Diffusion coefficient of a generalized exclusion process with up to 2 particles a site

Each site of an infinite chain holds 0 to 2 particles. Strings of adjacent sites change at these rates:
10 ⇌ 01: 1 both ways
11 ⇌ 02: 3 both ways
20 ⇌ 11: 3 both ways
21 ⇌ 12: 3 both ways
In equilibrium the sites are independent, and 0, 1, 2 have probabilities 1/7, 2/7, 4/7. Particles are conserved, so there is no gap: if nothing else is conserved, hydrodynamics predicts that a wave of small wave number k relaxes at the rate Dk². Bound the Green–Kubo coefficient D.

Bounds are rounded outwards (lower ones down, upper ones up). Percentages come from the printed bounds, and the one after “at least” is rounded down.

The density is 10/7, and the particle number's variance per site is χ = 26/49. By the Varadhan–Spohn formula, Dχ is the infimum of ΣPc(d + δG)². The sum is over the forward moves, of probability P, rate c and particle displacement d, and δG is the change in any weighted count G of local patterns. G = 0 gives Dχ ≤ (2/49) + (4/49)(3) + (4/49)(3) + (8/49)(3) = 50/49, so D ≤ 25/13.

Upper bounds. Let N count a pattern, with * for any site. Scaling one count optimally removes b²/A, where b = ΣPc·d·δG and A = ΣPc·δG². For G = N(12) − N(21), the flux Pc splits by (d, δG) as (1, −1): 432/2401, (1, 0): 1530/2401, (1, 1): 432/2401, (1, 2): 8/343. The distinct gains from a pattern of up to 3 sites that contains no 0, alone or less its mirror image:
G | b | A | D ≤
N(12) | 8/343 | 1256/2401 | 1.922
N(112) | 16/2401 | 0.5044 | 1.923
N(122) | 32/2401 | 0.3479 | 1.923
N(12) − N(21) | 16/343 | 1088/2401 | 1.915
N(112) − N(211) | 32/2401 | 0.2293 | 1.922
N(122) − N(221) | 64/2401 | 0.3650 | 1.920
Together, N(12) − N(21) and N(122) − N(221) have A = [[1088/2401,3008/16807], [3008/16807,42944/117649]] and b = (16/343, 64/2401). The weights −A⁻¹b = (−0.0919, −49/1752) remove b·A⁻¹b, and give D ≤ 1.914.

Lower bounds. Take other reversible rates a, of either sign, on the same moves, such that forward minus backward rates in a window equal h(window less its last site) − h(window less its first). Then ΣPa·δG = 0 for every G, and Cauchy–Schwarz gives Dχ ≥ (ΣPad)²/Σ(Pa²/c).
With each rule padded to 2 sites, take a = 1 for 10→01, 5 for 11→02, 5 for 20→11, 4 for 21→12. Then h = [1] + 5[2], where brackets test a pattern. So Dχ ≥ (74/49)²/(334/147), and D ≥ 1.891.
With each rule padded to 4 sites, take a = 3 for 0100→0010, 4 for 0101→0011, 3 for 0102→0012, 4 for 1100→1010, 5 for 1101→1011, 4 for 1102→1012, 3 for 2100→2010, 4 for 2101→2011, 3 for 2102→2012, 13 for 0110→0020, 13 for 0111→0021, 14 for 0112→0022, 13 for 1110→1020, 13 for 1111→1021, 14 for 1112→1022, 12 for 2110→2020, 12 for 2111→2021, 13 for 2112→2022, 13 for 0200→0110, 13 for 0201→0111, 12 for 0202→0112, 13 for 1200→1110, 13 for 1201→1111, 12 for 1202→1112, 14 for 2200→2110, 14 for 2201→2111, 13 for 2202→2112, 10 for 0210→0120, 11 for 0211→0121, 11 for 0212→0122, 11 for 1210→1120, 12 for 1211→1121, 12 for 1212→1122, 11 for 2210→2120, 12 for 2211→2121, 12 for 2212→2122. Then h = 3[*1*] + [*11] + 13[*2*] + [*22] − [1*1] + [11*] − 2[112] + 2[121] + [2*2] − 2[211] − 2[212] + [22*] − 2[222]. So Dχ ≥ (1434/343)²/(124198/7203), and D ≥ 1.910.

Optimizing over all patterns, or all such rates, within a window:
sites | independent choices of a | D ≥ | D ≤ | seconds
2 | 2 | 1.892 | 1.9141 | <0.01
3 | 2 | 1.892 | 1.91340 | 0.01
4 | 8 | 1.9113 | 1.91330 | 0.1
5 | 16 | 1.9117 | 1.91328 | 1
6 | 54 | 1.91301 | – | 0.6

So 1.91301 ≤ D ≤ 1.91328, a width of 0.014% of the upper bound. The uncorrelated estimate G = 0 is too high by at least 0.51%. With the same rates at other densities (a on 5 sites, G on 4):
density | bound from G = 0 | D ≥ | D ≤
26/103 | 1.281 | 1.276 | 1.277
14/19 | 1.541 | 1.529 | 1.531
78/43 | 2.378 | 2.373 | 2.374
666/343 | 2.723 | 2.722 | 2.723